From DQG towards DQG+T1+T2, one inequality at a time: HNCHNC with its H1–N1–C1–N2 dihedral at 90°, (6e, 6o)

The model geometry is planar Cs, with these bond lengths in Å: C1–N1 1.26; C1–N2 1.39; C2–N2 1.18; N1–H1 1.02; C1–H2 1.10. Angles: C1–N2–C2 180°, N2–C1–N1 127°, H2–C1–N1 121°, H1–N1–C1 112°. Dihedral: N2–C1–N1–H1 0°. From there the two halves turn rigidly about C1–N1, until the dihedral H1–N1–C1–N2 is 90°. H is the Coulomb Hamiltonian of 6 electrons in the 6 natural orbitals of a singlet CASSCF/cc-pVDZ solution, with 11 inner orbitals kept full. This finite model is defined by its integrals in double precision, and its lower bounds say nothing about the continuum.

Orbitals (main atomic weights):
1: σ(C1–N2); N2 2p 41%, C1 2p 25%, N2 2s 17%
2: σ(C1–N1); N1 2p 46%, C1 2p 31%
3: π(C1–N1); N1 2p 53%, C1 2p 31%
4: π*(C1–N1); C1 2p 57%, N1 2p 30%
5: σ*(C1–N1, C1–N2); C1 2s 34%, N1 2p 26%, C1 2p 18%
6: σ*(C1–N1, C1–N2); C1 2p 46%, N2 2p 14%, N2 2s 14%

The determinant Φ with occupations |222000⟩ lies at −185.6691 hartree. E is H's lowest singlet eigenvalue, in millihartree (mEh) from there, and −E will be called the correlation energy. Starting from the DQG lower bound, how much does each short violated inequality of type T1 or T2 buy?

Energy bounds are rounded outwards (lower ones down, upper ones up). The gaps and percentages that follow come from the printed numbers.

⟨H⟩ is linear in the one- and two-electron density matrices (the moments), so its minimum under conditions that every state obeys is a lower bound, here certified in interval arithmetic. The minimizing moments are called the optimum. With annihilators a, occupations n = a†a and their total N, ⟨B†B⟩ ≥ 0 for any linear combination B of monomials aa (D), a†a† (Q) or a†a (G). For aaa (T1) or a†aa (T2), the three-electron terms cancel in ⟨B†B + BB†⟩ ≥ 0. The moments are spin-invariant, and obey the sum rules ⟨X(N − 6)⟩ = ⟨XS_z⟩ = 0 for X = 1 or a†a.

Full CI (175 singlet functions) gives a state Ψ with the leading weights |222000⟩ 0.949, |220200⟩ 0.032, |211110⟩ 0.0073, |022002⟩ 0.0024, |202020⟩ 0.0024, |022011⟩ 0.0020 and occupations 1.988, 1.983, 1.925, 0.075, 0.018, 0.011. Ψ proves E ≤ −78.8372 and is numerically exact, so a lower bound's gap to that is its own slack. DQG gives E ≥ −82.94, a gap of 5.2% of the correlation energy, and DQG+T1+T2 gives E ≥ −78.9343 (0.12%, in 1.7 s). Each step below finds a few monomials that expose a violation in the last optimum, imposes the condition on all their combinations (a small block of its matrix), and minimizes again. Progress is given as a share of the way from DQG to DQG+T1+T2. Moments are uncertified, and those of the DQG optimum include the occupations 1.986, 1.982, 1.920, 0.080, 0.019, 0.013.

Step 1. The optimum violates T1 on orbitals 1 [σ(C1–N2)], 4 [π*(C1–N1)] and 5, 6 [σ*(C1–N1, C1–N2)]. Take B₁ = a₅↑a₄↑a₁↓ and B₂ = a₆↑a₄↑a₁↓ (braces are anticommutators).
rounded mean of | Ψ | DQG
{B₁†, B₁} = n₁↓n₄↑n₅↑ + (1−n₁↓)(1−n₄↑)(1−n₅↑) = 1 − n₁↓ − n₄↑ − n₅↑ + n₁↓n₄↑ + n₁↓n₅↑ + n₄↑n₅↑ | 0.0052 | 0.0037
{B₂†, B₂} = n₁↓n₄↑n₆↑ + (1−n₁↓)(1−n₄↑)(1−n₆↑) | 0.0021 | 0.0011
{B₁†, B₂} = [n₁↓n₄↑ − (1−n₁↓)(1−n₄↑)]a†₅↑a₆↑ = −(1 − n₁↓ − n₄↑)a†₅↑a₆↑ | −0.0029 | −0.0029
In the last column the cross term's size exceeds the Cauchy–Schwarz limit √(0.0037×0.0011) = 0.0020. For B = B₁ + B₂, ⟨B†B + BB†⟩ = 0.0037 + 0.0011 − 2×0.0029 = −0.0010, against 0.0015 in Ψ. Then E ≥ −82.89, up by 0.05, and 1.2% of the way.

Step 2. The optimum violates T1 on orbitals 1 [σ(C1–N2)], 2 [σ(C1–N1)], 3 [π(C1–N1)], 4 [π*(C1–N1)] and 5 [σ*(C1–N1, C1–N2)]. Take B₁ = a₅↑a₃↓a₃↑, B₂ = a₄↓a₃↑a₂↑ and B₃ = a₄↑a₃↑a₁↓.
rounded mean of | Ψ | after step 1
{B₁†, B₁} = n₃↑n₃↓n₅↑ + (1−n₃↑)(1−n₃↓)(1−n₅↑) = 1 − n₃↑ − n₃↓ − n₅↑ + n₃↑n₃↓ + n₃↑n₅↑ + n₃↓n₅↑ | 0.0367 | 0.0387
{B₂†, B₂} = n₂↑n₃↑n₄↓ + (1−n₂↑)(1−n₃↑)(1−n₄↓) | 0.0028 | 0.0018
{B₃†, B₃} = n₁↓n₃↑n₄↑ + (1−n₁↓)(1−n₃↑)(1−n₄↑) | 0.0008 | 0.0002
{B₁†, B₂} = −[n₃↑ + (1−n₃↑)]a†₃↓a†₅↑a₄↓a₂↑ = −a†₃↓a†₅↑a₄↓a₂↑ | 0.0076 | 0.0081
{B₁†, B₃} = −[n₃↑ + (1−n₃↑)]a†₃↓a†₅↑a₄↑a₁↓ = −a†₃↓a†₅↑a₄↑a₁↓ | 0.0024 | 0.0042
{B₂†, B₃} = [n₃↑ + (1−n₃↑)]a†₂↑a†₄↓a₄↑a₁↓ = a†₂↑a†₄↓a₄↑a₁↓ | 0.0002 | 0.0000
For B = B₁ − 2B₂ − 3B₃, the last column gives ⟨B†B + BB†⟩ = 0.0387 + 4×0.0018 + 9×0.0002 − 4×0.0081 − 6×0.0042 + 12×0.0000 = −0.0099, against 0.0127 in Ψ. Then E ≥ −82.82, up by 0.07, and 3.0% of the way.

Step 3. The optimum violates T1 on orbitals 1 [σ(C1–N2)], 2 [σ(C1–N1)], 3 [π(C1–N1)] and 4 [π*(C1–N1)]. Take B₁ = a₄↑a₃↑a₂↑ and B₂ = a₄↑a₃↑a₁↑.
rounded mean of | Ψ | after step 2
{B₁†, B₁} = n₂↑n₃↑n₄↑ + (1−n₂↑)(1−n₃↑)(1−n₄↑) = 1 − n₂↑ − n₃↑ − n₄↑ + n₂↑n₃↑ + n₂↑n₄↑ + n₃↑n₄↑ | 0.0002 | 0.0006
{B₂†, B₂} = n₁↑n₃↑n₄↑ + (1−n₁↑)(1−n₃↑)(1−n₄↑) | 0.0005 | 0.0002
{B₁†, B₂} = [n₃↑n₄↑ − (1−n₃↑)(1−n₄↑)]a†₂↑a₁↑ = −(1 − n₃↑ − n₄↑)a†₂↑a₁↑ | −0.0002 | −0.0008
In the last column the cross term's size exceeds the Cauchy–Schwarz limit √(0.0006×0.0002) = 0.0003. For B = B₁ + B₂, ⟨B†B + BB†⟩ = 0.0006 + 0.0002 − 2×0.0008 = −0.0008, against 0.0003 in Ψ. Then E ≥ −82.79, up by 0.03, and 3.7% of the way.

Step 4. The optimum violates T1 on orbitals 2 [σ(C1–N1)], 3 [π(C1–N1)], 4 [π*(C1–N1)] and 5, 6 [σ*(C1–N1, C1–N2)]. Take B₁ = a₄↓a₄↑a₂↑, B₂ = a₆↑a₄↑a₃↓ and B₃ = a₅↑a₄↑a₃↓.
rounded mean of | Ψ | after step 3
{B₁†, B₁} = n₂↑n₄↑n₄↓ + (1−n₂↑)(1−n₄↑)(1−n₄↓) = 1 − n₂↑ − n₄↑ − n₄↓ + n₂↑n₄↑ + n₂↑n₄↓ + n₄↑n₄↓ | 0.0358 | 0.0387
{B₂†, B₂} = n₃↓n₄↑n₆↑ + (1−n₃↓)(1−n₄↑)(1−n₆↑) | 0.0042 | 0.0030
{B₃†, B₃} = n₃↓n₄↑n₅↑ + (1−n₃↓)(1−n₄↑)(1−n₅↑) | 0.0028 | 0.0016
{B₁†, B₂} = [n₄↑ + (1−n₄↑)]a†₂↑a†₄↓a₆↑a₃↓ = a†₂↑a†₄↓a₆↑a₃↓ | 0.0034 | 0.0048
{B₁†, B₃} = [n₄↑ + (1−n₄↑)]a†₂↑a†₄↓a₅↑a₃↓ = a†₂↑a†₄↓a₅↑a₃↓ | −0.0076 | −0.0079
{B₂†, B₃} = [n₃↓n₄↑ − (1−n₃↓)(1−n₄↑)]a†₆↑a₅↑ = −(1 − n₃↓ − n₄↑)a†₆↑a₅↑ | 0.0004 | 0.0006
For B = B₁ − 2B₂ + 4B₃, the last column gives ⟨B†B + BB†⟩ = 0.0387 + 4×0.0030 + 16×0.0016 − 4×0.0048 − 8×0.0079 − 16×0.0006 = −0.0157, against 0.0166 in Ψ. Then E ≥ −82.70, up by 0.09, and 6.0% of the way.

Step 5. The optimum violates T1 on orbitals 1 [σ(C1–N2)] and 5, 6 [σ*(C1–N1, C1–N2)]. Take B₁ = a₅↓a₅↑a₁↑ and B₂ = a₆↑a₅↓a₁↑.
rounded mean of | Ψ | after step 4
{B₁†, B₁} = n₁↑n₅↑n₅↓ + (1−n₁↑)(1−n₅↑)(1−n₅↓) = 1 − n₁↑ − n₅↑ − n₅↓ + n₁↑n₅↑ + n₁↑n₅↓ + n₅↑n₅↓ | 0.0058 | 0.0051
{B₂†, B₂} = n₁↑n₅↓n₆↑ + (1−n₁↑)(1−n₅↓)(1−n₆↑) | 0.0018 | 0.0010
{B₁†, B₂} = −[n₁↑n₅↓ − (1−n₁↑)(1−n₅↓)]a†₅↑a₆↑ = (1 − n₁↑ − n₅↓)a†₅↑a₆↑ | 0.0029 | 0.0028
In the last column the cross term's size exceeds the Cauchy–Schwarz limit √(0.0051×0.0010) = 0.0023. For B = B₁ − 2B₂, ⟨B†B + BB†⟩ = 0.0051 + 4×0.0010 − 4×0.0028 = −0.0021, against 0.0014 in Ψ. Then E ≥ −82.65, up by 0.05, and 7.2% of the way.

Step 6. The optimum violates T2 on orbitals 1 [σ(C1–N2)], 2 [σ(C1–N1)] and 5, 6 [σ*(C1–N1, C1–N2)]. Take B₁ = a†₂↓a₆↓a₁↑ and B₂ = a†₁↓a₅↓a₁↑.
rounded mean of | Ψ | after step 5
{B₁†, B₁} = n₁↑(1−n₂↓)n₆↓ + (1−n₁↑)n₂↓(1−n₆↓) = n₂↓ − n₁↑n₂↓ + n₁↑n₆↓ − n₂↓n₆↓ | 0.00324 | 0.00316
{B₂†, B₂} = n₁↑(1−n₁↓)n₅↓ + (1−n₁↑)n₁↓(1−n₅↓) | 0.00108 | 0.00008
{B₁†, B₂} = −[n₁↑ + (1−n₁↑)]a†₁↓a†₆↓a₅↓a₂↓ = −a†₁↓a†₆↓a₅↓a₂↓ | −0.00125 | −0.00124
In the last column the cross term's size exceeds the Cauchy–Schwarz limit √(0.00316×0.00008) = 0.00050. For B = B₁ + 2B₂, ⟨B†B + BB†⟩ = 0.00316 + 4×0.00008 − 4×0.00124 = −0.00148, against 0.00256 in Ψ. Then E ≥ −82.62, up by 0.03, and 8.0% of the way.

Step 7. The optimum violates T1 on orbitals 1 [σ(C1–N2)], 2 [σ(C1–N1)], 3 [π(C1–N1)], 4 [π*(C1–N1)] and 5 [σ*(C1–N1, C1–N2)]. Take B₁ = a₄↑a₃↑a₁↑ and B₂ = a₅↑a₂↑a₁↑.
rounded mean of | Ψ | after step 6
{B₁†, B₁} = n₁↑n₃↑n₄↑ + (1−n₁↑)(1−n₃↑)(1−n₄↑) = 1 − n₁↑ − n₃↑ − n₄↑ + n₁↑n₃↑ + n₁↑n₄↑ + n₃↑n₄↑ | 0.00051 | 0.00056
{B₂†, B₂} = n₁↑n₂↑n₅↑ + (1−n₁↑)(1−n₂↑)(1−n₅↑) | 0.00063 | 0.00014
{B₁†, B₂} = [n₁↑ + (1−n₁↑)]a†₃↑a†₄↑a₅↑a₂↑ = a†₃↑a†₄↑a₅↑a₂↑ | −0.00051 | −0.00060
In the last column the cross term's size exceeds the Cauchy–Schwarz limit √(0.00056×0.00014) = 0.00028. For B = B₁ + B₂, ⟨B†B + BB†⟩ = 0.00056 + 0.00014 − 2×0.00060 = −0.00050, against 0.00012 in Ψ. Then E ≥ −82.58, up by 0.04, and 9.0% of the way.

Step 8. The optimum violates T2 on orbitals 2 [σ(C1–N1)], 3 [π(C1–N1)], 4 [π*(C1–N1)] and 5 [σ*(C1–N1, C1–N2)]. Take B₁ = a†₄↓a₅↑a₄↑ and B₂ = a†₂↓a₄↑a₃↑.
rounded mean of | Ψ | after step 7
{B₁†, B₁} = n₄↑(1−n₄↓)n₅↑ + (1−n₄↑)n₄↓(1−n₅↑) = n₄↓ − n₄↑n₄↓ + n₄↑n₅↑ − n₄↓n₅↑ | 0.00278 | 0.00217
{B₂†, B₂} = (1−n₂↓)n₃↑n₄↑ + n₂↓(1−n₃↑)(1−n₄↑) | 0.00063 | 0.00048
{B₁†, B₂} = −[n₄↑ + (1−n₄↑)]a†₂↓a†₅↑a₄↓a₃↑ = −a†₂↓a†₅↑a₄↓a₃↑ | −0.00093 | −0.00137
In the last column the cross term's size exceeds the Cauchy–Schwarz limit √(0.00217×0.00048) = 0.00102. For B = B₁ + 2B₂, ⟨B†B + BB†⟩ = 0.00217 + 4×0.00048 − 4×0.00137 = −0.00139, against 0.00158 in Ψ. Then E ≥ −82.57, up by 0.01, and 9.2% of the way.

Some later steps, taken in the same way:
step | type | the block's lowest eigenvalue | E ≥ | of the way | gap over −E
10 | T2 | −0.00047 | −82.46 | 12% | 4.6%
15 | T1 | −0.00023 | −82.31 | 16% | 4.4%
20 | T1 | −0.00038 | −82.09 | 21% | 4.1%
30 | T1 | −0.00015 | −81.79 | 29% | 3.7%
40 | T1 | −0.00011 | −81.74 | 30% | 3.7%

At step 10, withdrawing the block of step 1, 2, 3, 4, 5, 6, 7 or 8 would cost under 0.01, under 0.01, 0.06, 0.12, 0.05, 0.01, 0.04 or 0.01 mEh. After step 40, the whole matrices still have an eigenvalue of −0.0021 in T1 and −0.0031 in T2.